Do 5fπ and 5gδ cross in OB¹²⁺?

An electron in ℝ³ has H = −½Δ − 8/r_A − 5/r_B in atomic units, with A and B fixed R apart. In ξ = (r_A+r_B)/R and η = (r_B−r_A)/R, the level 5fπ has axial angular momentum m = 1, one node in ξ and 2 nodes in η, and 5gδ has m = 2, no node in ξ and 2 nodes in η (the names are those of the united atom). Are their energies E(R) ever equal?

Bounds are rounded outwards (lower ones down, upper ones up). The column "apart by at least" and the percentage come from the printed bounds.

5fπ starts from charge 13's 5f as −169/50 − 0.2575R². 3pπ, 4dπ and 5fπ never cross, so at large R they end at −32/9 (n = 3 on A), −2 (n = 4 on A) and −25/18 (n = 3 on B), 5fπ with parabolic numbers n₁ = 1, n₂ = 0. There it is about −25/18 − 8/R + 36/(5R²).
5gδ starts from charge 13's 5g as −169/50 − 0.06243R². 3dδ, 4fδ and 5gδ never cross, so at large R they end at −32/9 (n = 3 on A), −2 (n = 4 on A) and −25/18 (n = 3 on B), 5gδ with parabolic numbers n₁ = 0, n₂ = 0. There it is about −25/18 − 8/R.
These series put 5fπ lower at small R and 5gδ lower at large R.

With E = −2p²/R², 2r_Ar_B(H−E) is the sum of X = −∂(ξ²−1)∂ + m²/(ξ²−1) + p²(ξ²−1) − 13Rξ on ξ > 1 and Y = −∂(1−η²)∂ + m²/(1−η²) + p²(1−η²) − 3Rη on |η| < 1. 5fπ pairs X's second eigenvalue α with Y's third β, and 5gδ the lowest with the third. As α + β grows with p and vanishes at the level, a level is above a trial energy exactly when its α + β > 0 there. On Laguerre and Legendre series, X and Y are diagonal plus a sum of squares. Dropping the squares beyond a cut gives exact floors under α and β, and zeroing the coefficients beyond it gives ceilings.
At R = 2 and p = 2.65, 5fπ has α ≤ −16.4 and β ≤ 16.2, so α + β ≤ −0.2; 5gδ has α ≥ −24.1 and β ≥ 24.3, so α + β ≥ 0.2. So 5fπ < −2(2.65/2)² < 5gδ.
At R = 3 and p = 3.87, 5fπ has α ≥ −20.5 and β ≥ 20.7, so α + β ≥ 0.2; 5gδ has α ≤ −29.6 and β ≤ 29.4, so α + β ≤ −0.2. So 5gδ < −2(3.87/3)² < 5fπ.
Hence they cross between 2 and 3. At 3, cuts at N Laguerre and L Legendre terms give:
N | L | 5gδ | 5fπ | apart by at least | time
3 | 4 | [−3.87, −3.28] | [−3.61, −3.19] | overlap | 6 ms
3 | 6 | [−3.407, −3.358] | [−3.369, −3.285] | overlap | 6 ms
4 | 8 | [−3.3606, −3.3602] | [−3.2995, −3.2987] | 0.0607 | 6 ms

Bisecting [2, 3], with cuts that enclose each level to 1/30 of their difference before rounding:
R | 5fπ | 5gδ | lower | N, L (each the larger of the two levels')
2.5 | [−3.4358, −3.4355] | [−3.4322, −3.4321] | 5fπ | 4, 9
2.8 | [−3.355, −3.354] | [−3.393, −3.392] | 5gδ | 4, 8
2.6 | [−3.410, −3.408] | [−3.421, −3.420] | 5gδ | 4, 8
2.55 | [−3.4225, −3.4223] | [−3.4264, −3.4262] | 5gδ | 4, 9
2.52 | [−3.43036, −3.43034] | [−3.42984, −3.42983] | 5fπ | 5, 9
2.54 | [−3.4251, −3.4250] | [−3.4276, −3.4274] | 5gδ | 5, 9
2.53 | [−3.42771, −3.42769] | [−3.42867, −3.42865] | 5gδ | 5, 9
2.525 | [−3.42903, −3.42902] | [−3.42925, −3.42924] | 5gδ | 5, 9
A crossing lies in [2.52, 2.525], a range of 0.20%. The product RE falls as R grows, by the virial theorem, so the energy there is between 2.525×(−3.4291)/2.52 ≥ −3.436 and 2.52×(−3.4303)/2.525 ≤ −3.423, using long cuts for 5fπ's floor at 2.525 and its ceiling at 2.52.

There, uncertified, 5fπ has kinetic energy 2.76, ⟨ξ⟩ = 1.70 and ⟨η⟩ = −0.14 in its eigenfunctions of X and Y, and 5gδ has 3.13, 1.71 and −0.06, so the slopes differ by 0.37/2.52 ≈ 0.15.

Since RE falls, on a stretch [x, y] the difference 5fπ − 5gδ is at least (y × 5fπ's floor at y − x × 5gδ's ceiling at x)/y:
on [5.47, 6], (5.47×2.83 − 6×2.56)/6 ≥ 0.0200;
on [4.99, 5.47], (4.99×2.94 − 5.47×2.66)/5.47 ≥ 0.0220;
on [4.59, 4.99], (4.59×3.03 − 4.99×2.76)/4.99 ≥ 0.0271;
on [4.28, 4.59], (4.28×3.1 − 4.59×2.86)/4.59 ≥ 0.0306;
on [4.03, 4.28], (4.03×3.15 − 4.28×2.95)/4.28 ≥ 0.0160;
on [3.83, 4.03], (3.83×3.19 − 4.03×3.02)/4.03 ≥ 0.0116;
on [3.66, 3.83], (3.66×3.23 − 3.83×3.07)/3.83 ≥ 0.0166;
on [3, 3.005], (3×3.36 − 3.005×3.298)/3.005 ≥ 0.0564.
With 7 more such stretches, not shown, that excludes a crossing from 3 to 6.